Is there a gap in a weighted Motzkin chain?

Each site of an infinite chain has the states |0⟩, |u⟩, |d⟩, and H = Σhᵢ, where hᵢ acts on 2 consecutive sites as P₁ + P₂ + P₃ + P₄, with orthogonal projectors on
P₁: 2|0u⟩ − 3|u0⟩
P₂: 2|d0⟩ − 3|0d⟩
P₃: |00⟩ − 2|ud⟩
P₄: |du⟩
Bound Δ, the infimum of the positive spectrum over all finite defects and domain walls between zero-energy states.

All bounds are rounded outwards (lower ones down, upper ones up). The percentage width comes from the printed bounds, as does the percentage after “at least”, which is rounded down.

The moves conserve the count N(u) − N(d). Up to period 3, the repeating patterns on which no term acts are u and d.

Upper bounds. H maps a finite defect in such patterns only to other shapes and positions of it, and any positive level among these is at least Δ (z is the Bloch phase per step, tried at ±1). A search of hundreds of defects for low levels gave these examples:
- …ddd uuu… cannot move. On it H = 1.
- …uuu 0 uuu… only hops, in steps of 1. On it 13H = 13 − 6z − 6z⁻¹. At z = 1 this is 1/13.

On 3 sites, h₁+h₂ splits the strings on which it acts into connected classes:
000 0ud u0d ud0: [[26,−26,0,−26], [−26,72,−30,0], [0,−30,90,−30], [−26,0,−30,72]]/65, eigenvalues 0, 58/65, 72/65, 2
00u 0u0 u00 uud udu (and 1 more with this spectrum): [[33,−30,0,0,−26], [−30,65,−30,0,0], [0,−30,58,−26,0], [0,0,−26,52,0], [−26,0,0,0,117]]/65, characteristic polynomial (x − 1)(4225x⁴ − 16900x³ + 20225x² − 6650x + 324), eigenvalues 0.0587, 0.428, 1, 1.57, …
0uu u0u uu0 (and 1 more with this spectrum): [[4,−6,0], [−6,13,−6], [0,−6,9]]/13, eigenvalues 0, 7/13, 19/13
0du d0u du0: [[22,−6,0], [−6,8,−6], [0,−6,22]]/13, eigenvalues 4/13, 22/13, 2
duu (and 1 more with this spectrum): 1

Lower bounds. Let εₘ be the least nonzero level of m consecutive terms with open ends. Terms more than 1 apart commute, so their products are ≥ 0, and ‖h‖ ≤ 1. Squaring the block and adding its translates, as Knabe did, then gives Δ ≥ (mεₘ − 1)/(m − 1), which no length below makes positive. More flexibly, a semidefinite program makes Σᵢⱼhᵢhⱼ/(m − |i − j|) − γΣhᵢ/m + Y⊗1 − 1⊗Y ≥ 0 on the block, where Y acts on the excited states of m − 1 terms, within each class of strings that they connect. Over all translates Y cancels and only distant products are missing, so H² ≥ γH and Δ ≥ γ.
m | largest matrix | εₘ ≥ | in the class of | unknowns in Y | γ | seconds
2 | 5 | 0.0586 | 00u | 4 | fails (≈ −0.87) | 0.03
3 | 12 | 0.0179 | 0000 | 50 | fails (≈ −0.067) | 0.05
4 | 30 | 0.0403 | 00000 | 371 | 0.0769230 | 0.2
5 | 76 | 0.0551 | 00uuuu | – | not run | 0.06
6 | 196 | 0.0536 | 00uuuuu | – | not run | 0.2

What mattered at m = 4. Each version of that inequality is limited by a worst block state (uncertified), whose products at distance 0, 1, … add up to about the best γ, in units of its energy. With Y = 0 it has 20, 30, 30, 20% of its energy on successive terms (averaged over degenerate states), whereas Y forces equal shares.
version | % of its energy in the leading parts of h | products by distance | γ
Y = 0 | P₃: 47, P₄: 43, P₁: 5, P₂: 5 | 1.000, −1.257, 0.0002, ≈0 | none
no products beyond distance 1 | P₄: 51, P₃: 37, P₁: 6, P₂: 6 | 1.000, −1.268 | none
full | P₁: 50, P₂: 50 | 1.0000, −0.9231, ≈0, ≈0 | 0.0769230

So 0.0769230 ≤ Δ ≤ 1/13, a width of under 0.001% of the upper bound. The level ε₆ ≤ 0.0537, with 17, 23, 10, 10, 23, 17% of its energy on successive terms (averaged over its degenerate states), lies at least 30% below Δ: the ends put it inside the bulk gap.